Exactly solvable pieces for the SU(3) Heisenberg model on a partly triangle-decorated martini lattice, J = (3/4, 1, 1/2)

SU(3) spins, each with three colours, sit on the infinite martini lattice with an extra site joined to both ends of each bond of one kind. Its 2D cell has seven sites (A1 to A3, B, C1 to C3), and B(0,−1) is B shifted by (0,−1) cells. Each cell's twelve bonds form three symmetry classes:
class 1, J₁ = 3/4: A1–A2, A1–A3, A2–A3 (original bonds, making triangles)
class 2, J₂ = 1: A1–C1, A1–C2, A2–C1, A2–C3, A3–C2, A3–C3 (making hexagons)
class 3, J₃ = 1/2: A1–B(0,−1), A2–B, A3–B(−1,0) (original bonds, making three-arm stars)
H = Σ J Pᵢⱼ counts each bond once, and Pᵢⱼ swaps two sites' colours. Bound the ground-state energy per site, e.

Decimal bounds are rounded outwards (lower ones down, upper ones up). Gaps and percentages come from the printed numbers.

Let pₖ be the mean of ⟨P⟩ over class k. The classes have 3/7, 6/7 and 3/7 bonds per site, so e = (9/28)p₁ + (6/7)p₂ + (3/14)p₃. An operator inequality on a small piece, averaged over its symmetry copies, constrains p₁, p₂ and p₃ in any state. Minimizing e under such constraints gives a lower bound. A piece's sites are numbered as listed. The sum C of all swaps within a set equals Σ (column − row) over the boxes of its Young diagram, which has at most three rows, and subsets' diagrams combine by the Littlewood–Richardson rule. Diagrams are given by row lengths, in the order of the C terms.

Single bonds allow −1 ≤ p₁, p₂, p₃ ≤ 1, so e ≥ −39/28, with the optimum p = (−1, −1, −1).

Stars.
(a) On the three-arm star {A1, C1, C2, B(0,−1)}, P₁₂+P₁₃+P₁₄ = C(1…4) − C(2…4) has minimum −2, at [2,1,1] [2,1] (C = −2, 0), and next −1, at [3,1] [3] (C = 2, 3). Its bonds 1–2, 1–3 (class 2) and 1–4 (class 3) give 2p₂ + p₃ ≥ −2, which the last optimum's −3 violates.
(b) The three-arm star {A1, A2, C1, C2} has the levels of (a). Its bonds 1–2 (class 1) and 1–3, 1–4 (class 2) give p₁ + 2p₂ ≥ −2, which the last optimum's −3 violates.
(c) On the four-arm star {A1, A2, A3, C1, C2}, P₁₂+P₁₃+P₁₄+P₁₅ = C(1…5) − C(2…5) has minimum −2, at [2,2,1] [2,2] (C = −2, 0) and [3,1,1] [3,1] (C = 0, 2), and next −1, at [4,1] [4] (C = 5, 6). Its bonds 1–2, 1–3 (class 1) and 1–4, 1–5 (class 2) give 2p₁ + 2p₂ ≥ −2, which the last optimum's −4 violates.
By (a), (b) and (c), e = (3/14)(2p₂ + p₃) + (3/28)(p₁ + 2p₂) + (3/28)(2p₁ + 2p₂) ≥ −3/7 − 3/14 − 3/14 = −6/7, now at p = (0, −1, 0).

Simplices gain nothing, as p = (0, −1, 0) still satisfies both inequalities kept for these pieces: 3p₁ ≥ −3, from equal weights on the triangle {A1, A2, A3}; and p₁ + 2p₂ ≥ −3, from equal weights on the triangle {A1, A2, C1}.

Complete multipartite pieces gain nothing, as p = (0, −1, 0) still satisfies the one inequality kept for these pieces: 2p₁ + 2p₂ ≥ −2, from equal weights on the square {A1, A2, A3, C1} (opposite corners first).

Pieces with weighted inner bonds.
(d) On the triangle {C1, A1, A2}, 2(P₁₂+P₁₃) − P₂₃ = 2C(1…3) − 3C(2,3) has minimum −3, at [1³] [1,1] (C = −3, −1) and [2,1] [2] (C = 0, 1), and next 3, for example at [2,1] [1,1] (C = 0, −1). Its bonds 2–3 (class 1) and 1–2, 1–3 (class 2), counted with their weights, give −p₁ + 4p₂ ≥ −3, which the last optimum's −4 violates.
The new optimum also rests on a piece of an earlier kind.
(e) On the five-arm star {A1, A2, A3, C1, C2, B(0,−1)}, P₁₂+P₁₃+P₁₄+P₁₅+P₁₆ = C(1…6) − C(2…6) has minimum −2, at [3,2,1] [3,2] (C = 0, 2) and [4,1,1] [4,1] (C = 3, 5), and next −1, for example at [2³] [2,2,1] (C = −3, −2). Its bonds 1–2, 1–3 (class 1), 1–4, 1–5 (class 2) and 1–6 (class 3) give 2p₁ + 2p₂ + p₃ ≥ −2, which the last optimum's −2 just meets.
By (e) and (d), e = (3/14)(2p₁ + 2p₂ + p₃) + (3/28)(−p₁ + 4p₂) ≥ −3/7 − 9/28 = −3/4, now at p = (0, −3/4, −1/2).

Trial states give upper bounds.
A group of n sites, antisymmetrized in n colours, has P = −1 inside. Between groups of n and m sites with s colours in common, ⟨P⟩ = s/(nm).
Colour {A1, C1, C2} with 1,2,3, {A2, A3, C3} with 1,2,3 and {B} with 1, and repeat in every cell. Then p₁ = (−1 + 2 × 1/3)/3 = −1/9, p₂ = (4 × (−1) + 2 × 1/3)/6 = −5/9 and p₃ = 1/3, so e ≤ −37/84 < −0.4404.
Random colours have e = 13/28, and the trial state gains 19/21 on that.

Each row keeps the pieces above it, except in the last column. Gaps run from the exact fractions above to the −37/84 of the trial state, relative to that gain.
pieces added | inequalities kept for these pieces (the strongest for each left side) | e ≥ | gap | e ≥ from these and single bonds
single bonds | 6 | −1.3929 | 105% | −1.3929
stars | 14 | −0.8572 | 46% | −0.8572
simplices | 2 | −0.8572 | 46% | −1.3929
complete multipartite pieces | 1 | −0.8572 | 46% | −1.0715
pieces with weighted inner bonds | 23 | −0.7500 | 34% | −0.9418
The last column also rests on:
  4p₁ + 3p₂ + p₃ ≥ −4, from weights 2 (3–4, 3–5) and 1 (1–2, 1–3, 1–4, 1–5) on the 5-site piece {A1, B(0,−1), A2, A3, C1}
  for complete multipartite pieces, e = (15/28)p₂ + (3/14)p₃ + (9/56)(2p₁ + 2p₂) ≥ −15/28 − 3/14 − 9/28 = −15/14
  for pieces with weighted inner bonds, e = (27/266)p₃ + (69/532)(−p₁ + 4p₂) + (15/133)(4p₁ + 3p₂ + p₃) ≥ −27/266 − 207/532 − 60/133 = −501/532
Of the inequalities kept in all rows together, 31 aren't printed above, as no bound in the table needs them.

So −0.7500 ≤ e ≤ −0.4404. The trial state leaves slack 1 in (e) and 8/9 in (d). Multiplied by 3/14 and 3/28, that is 69% and 31% of the gap of 13/42. With e ≤ −37/84, single bonds and the lettered inequalities force −0.778 ≤ p₁ ≤ 0.723; −0.800 ≤ p₂ ≤ −0.122. Separable pairs have p₂ ≥ 0, so there are entangled bonds in class 2.

With unweighted pieces alone, the bound depends on the number of colours as follows:
colours | inequalities that decide | e ≥
2 | 3p₃ ≥ −1 (three-arm star); 2p₂ + p₃ ≥ −1 (three-arm star); p₁ + 2p₂ ≥ 0 (triangle) | −1/7
3 | 2p₂ + p₃ ≥ −2 (three-arm star); p₁ + 2p₂ ≥ −2 (three-arm star); 2p₁ + 2p₂ ≥ −2 (four-arm star) | −6/7
4 | p₂ ≥ −1 (bond); p₁ + 2p₂ + p₃ ≥ −3 (four-arm star); 2p₁ + 2p₂ + p₃ ≥ −3 (five-arm star) | −15/14
5 | p₂ ≥ −1 (bond); p₃ ≥ −1 (bond); 2p₁ + 2p₂ + p₃ ≥ −4 (five-arm star) | −69/56
6 or 8 | p₁ ≥ −1 (bond); p₂ ≥ −1 (bond); p₃ ≥ −1 (bond) | −39/28